Interstitial ordering on the honeycomb lattice, with a hard core, V₂, V₄ and V₅

The infinite honeycomb lattice consists of the integer points (x, y) with x − y not divisible by 3, with metric R² = x² + xy + y². Each site has an occupation n = 0 or 1, and H = Σ V nᵢnⱼ, counting each pair once, with couplings labelled by symmetry class. No two particles may form a pair of class 1. The particles model guest atoms in one gallery of prismatic sites, ignoring any lower symmetry of the host.

class | R² | example | pairs per site
1 | 1 | (1,0) to (0,1) | 3/2
2 | 3 | (2,0) to (0,1) | 3
4 | 7 | (−2,0) to (0,1) | 3
5 | 9 | (−2,0) to (1,0) | 3

Bound the least energy per site E₀ at each filling θ from 0 to 1/3, for (V₂, V₄, V₅) = (3, −1, 1) and (6, −3, 1).

With spatial averages θ = ⟨n⟩ and P = ⟨nᵢnⱼ⟩, the energy per site is E = 3V₂P₂ + 3V₄P₄ + 3V₅P₅. An inequality that holds in every state of a small cluster can be averaged over all the cluster's symmetry images. That makes it a linear constraint on these moments in any configuration, periodic or not. Below, a, b, c, … are the values on a cluster's sites, in order, and brackets give the classes of their pairs. Coexisting domains of two structures attain the chord between their points (θ, E). Kanamori's method proves a chord to be E₀ by writing E minus the chord as a sum of nonnegative terms.

For (3, −1, 1), E = 9P₂ − 3P₄ + 3P₅. A search of periodic cells suggests these structures, with moments (θ, P₂, P₄, P₅):
I: the empty lattice; (0, 0, 0, 0); E = 0
II: particles only where 4x − y ≡ 1, 8 mod 18 (12-site cell); (1/6, 0, 1/12, 0); E = −1/4
III: particles only at (0,1), (2,1), with periods (2,2), (−2,4) (8-site 2×2 cell); (1/4, 0, 0, 0); E = 0
IV: particles only where x − y ≡ 1, 5 mod 9 (6-site cell); (1/3, 1/9, 2/9, 0); E = 1/3

On the triangle a (1,0), b (3,1), c (0,2) [ac in class 2; ab, bc in 4], the integer N = a−b+c has ⟨N⟩ = θ and ⟨N²⟩ = 3θ + 2P₂ − 4P₄, so N(N−1) ≥ 0 gives L₁ = θ + P₂ − 2P₄ ≥ 0.
Chord I–II is exact, as E + (3/2)θ = (3/2)L₁ + (15/2)P₂ + 3P₅ ≥ 0.
On the 8-site cluster a (0,−1), b (1,−1), c (−1,0), d (1,0), e (2,0), f (−1,1), g (0,1), k (0,2), add these lines, whose means follow the arrows:
  e + k − (a + b + c + d + f + g) → −4θ
  2(af + bc + be + fk) + ad + bg + cg + df → 12P₂
  −(ae + bk + ck + ef) → −4P₄
  2(ak + ce) → 4P₅
  ag + bf + cd − 3ek → 0, in a further class 3, with R² = 4
Over 52 allowed states the least sum is −1, so L₂ = 1 − 4θ + 12P₂ − 4P₄ + 4P₅ ≥ 0.
Chord II–III is exact, as E − (3θ − 3/4) = (3/4)L₂ ≥ 0.
On the sites of L₂, add:
  e + k − (b + f) − 2(a + c + d + g) → −8θ
  3(af + bc + be + fk) + 2(ad + cg) + bg + df → 18P₂
  −(ae + ck) − 2(bk + ef) → −6P₄
  3(ak + ce) → 6P₅
  2(ag + cd) − 4ek → 0, in class 3
Over 52 allowed states the least sum is −2, so L₃ = 1 − 4θ + 9P₂ − 3P₄ + 3P₅ ≥ 0.
Chord III–IV is exact, as E − (4θ − 1) = L₃ ≥ 0.

So at chemical potential μ the ground state has θ = 1/6 for −3/2 < μ < 3 and θ = 1/4 for 3 < μ < 4. A linear program at fixed θ also bounds E₀, starting from the range that the one-site moment leaves each term alone (Fréchet's inequalities). The table gives its bound at the θ of II, III and IV as larger clusters are admitted, and the worst gap there, relative to |E| = 1/3 of IV.

θ | 1/6 | 1/4 | 1/3 | gap
each term alone (Fréchet) | −1/2 | −3/4 | −1 | 400%
plus L on ≤ 3 sites | −1/4 | −3/8 | −1/2 | 250%
plus L on ≤ 8 sites | −1/4 | 0 | 1/3 | 0

For (6, −3, 1), E = 18P₂ − 9P₄ + 3P₅. The candidates are:
I: θ = 0, E = 0
II: θ = 1/6, E = −3/4
V: particles only where 4x − y ≡ 1, 11 mod 12 (8-site cell); (1/4, 0, 1/12, 1/12); E = −1/2
IV: θ = 1/3, E = 0

Chord I–II is exact, as E + (9/2)θ = (9/2)L₁ + (27/2)P₂ + 3P₅ ≥ 0.
On a (1,0), b (0,1), c (3,1), d (0,2) [ab, bd excluded; ad in 2; ac, cd in 4; bc in 5], N = a+b−c+d has ⟨N⟩ = 2θ and ⟨N²⟩ = 4θ + 2P₂ − 4P₄ − 2P₅, so N(N−1) ≥ 0 gives L₄ = θ + P₂ − 2P₄ − P₅ ≥ 0.
Chord II–V is exact, as E − (3θ − 5/4) = (5/4)L₂ + 2L₄ + P₂ ≥ 0.
On the centred triangle a (1,−1), b (1,0), c (2,0), d (0,1) [ab, bc, bd excluded; ac, ad, cd in 2], N = a+b+c+d has ⟨N⟩ = 4θ and ⟨N²⟩ = 4θ + 6P₂, so (N−1)(N−2) ≥ 0 gives L₅ = 1 − 4θ + 3P₂ ≥ 0.
Chord V–IV is exact, as E − (6θ − 2) = (5/3)L₃ + 2L₄ + (1/3)L₅ ≥ 0.
So θ = 1/6 for −9/2 < μ < 3 and θ = 1/4 for 3 < μ < 6.

The searches whose results were kept took 0.08 s, with candidate clusters and inequalities already listed.